A Delsarte–Yudin test of an eigenspace embedding of the large Witt graph as a ground state of 1/(r² + 1) on S²²

N = 759 classical particles lie on the unit sphere in ℝ²³, and r is the chord between two. The energy E sums 1/(r² + 1) over all 287661 pairs, and E₀ is its minimum. The candidate is the vertices of the large Witt graph, which is distance-regular with intersection array {30, 28, 24; 1, 3, 15}, projected on the eigenspace −15 of its adjacency matrix and normalized.

Bounds are rounded outwards (lower ones down, upper ones up). Unlike other decimals, differences from a bound (also as percentages) use its printed value, and shares of the slack are rounded so that they add up.

A vertex has 30, 280, 448 others at graph distances 1, 2, 3. The eigenvalue equation for the inner products t_i at distance i reads 30t₁ = −15, 1 + t₁ + 28t₂ = −15t₁, 3t₁ + 3t₂ + 24t₃ = −15t₂, so they are −1/2, 1/4, −1/8. Their squares sum to 33 over all vertices, which confirms the dimension 759/33 = 23.

With t = x·y = 1 − r²/2, a pair has f(t) = 1/(3 − 2t). The zonal polynomials of S²² are P₁ = t, P₂ = (23t² − 1)/22, P₃ = (25t³ − 3t)/22, P₄ = (225t⁴ − 50t² + 1)/176, P₅ = (261t⁵ − 90t³ + 5t)/176, P₆ = (8091t⁶ − 3915t⁴ + 405t² − 5)/4576, … Decimals are calculated from unrounded values, and then rounded.
t | partners n | f | P₂ | P₃ | P₄ | P₅
−1/2 | 30 | 1/4 | 19/88 | −13/176 | 41/2816 | 19/5632
−1/8 | 448 | 4/13 | −41/1408 | 167/11264 | 1121/720896 | −0.0025976
1/4 | 280 | 2/5 | 7/352 | −23/1408 | −29/4096 | 101/180224
So E/N = ½ Σ n f = 6691/52. The candidate's structure factors S_k = 1 + Σ n P_k are S₁ = 0, S₂ = 0, S₃ = 75/88, S₄ = 1701/11264, S₅ = 8505/90112, S₆ = 1.3231, so it's a 2-design. Any configuration's S_k are sums of squares, and for h = Σ c_k P_k,
2E/N = 759c₀ − h(1) + Σ n (f − h) + Σ_(k≥1) c_k S_k.
A bound needs h ≤ f and c₁, c₂, … ≥ 0.

Interpolating f at its own −1/2, −1/2, −1/8, −1/8, 1/4, 1/4 gives Newton coefficients 1/4, 1/8, 1/13, 8/169, 32/845, 128/4225, and h = 0.34012604 + 0.23493241 P₁ + (132/845) P₂ + 0.09792222 P₃ + (5632/105625) P₄ + (22528/1102725) P₅. It proves E₀/N ≥ 128.6263, and misses the candidate by (c₃S₃ + c₄S₄ + c₅S₅)/2 ≈ 0.047.

In an ideal 5-design, the 758 partners would have Σt = −1, Σt² = 32, Σt³ = −1, Σt⁴ = 74/25, Σt⁵ = −1. Gauss quadrature puts them at the roots of 500t³ + 275t² − 38t − 11, that is at −0.6154, −0.1592, 0.2246, with weights 12.96, 417.83, 327.21. Let h touch f nearby. The divided differences of f at −3/5, −3/5, −1/5, −1/5, 1/5, 1/5 are
order 0: 5/21, 5/21, 5/17, 5/17, 5/13, 5/13
order 1: 50/441, 50/357, 50/289, 50/221, 50/169
order 2: 500/7497, 500/6069, 500/3757, 500/2873
order 3: 5000/127449, 5000/78897, 5000/48841
order 4: 50000/1656837, 50000/1025661
order 5: 0.023213834
Newton's products expand as
t + 3/5 = 3/5 + P₁
(t + 3/5)² = 232/575 + (6/5) P₁ + (22/23) P₂
(t + 3/5)²(t + 1/5) = 382/2875 + (18/25) P₁ + (154/115) P₂ + (22/25) P₃
(t + 3/5)²(t + 1/5)² = 832/14375 + (48/125) P₁ + (5456/5175) P₂ + (176/125) P₃ + (176/225) P₄
(t + 3/5)²(t + 1/5)²(t − 1/5) = 16/3125 + (368/5625) P₁ + (352/1125) P₂ + (14432/18125) P₃ + (1232/1125) P₄ + (176/261) P₅
So h = 0.34010992 + 0.23476434 P₁ + 0.15540955 P₂ + 0.095498189 P₃ + 0.049027617 P₄ + 0.015653773 P₅. The slack f − h = (500000/21538881)(t + 3/5)²(t + 1/5)²(t − 1/5)²/(3/2 − t) is nonnegative on [−1, 1). Hence E₀/N ≥ (759c₀ − h(1))/2 ≈ (759 × 0.34010992 − 0.89046339)/2, and
128.6264 ≤ E₀/N ≤ 128.6731.

These bounds differ by 0.0467, which is 19% of the 0.244 saved over random positions. Of the slack, 0.2% comes from t = −1/2, 0.9% from t = −1/8, 2.0% from t = 1/4, 87.3% from S₃, 8.0% from S₄ and 1.6% from S₅.

Lower degrees give 126.2 (degree 1, contacts at −0.001), 127.68 (degree 2, contacts at −1, 0.041), 128.587 (degree 3, contacts at −0.221, 0.191) and 128.619 (degree 4, contacts at −1, −0.189, 0.212).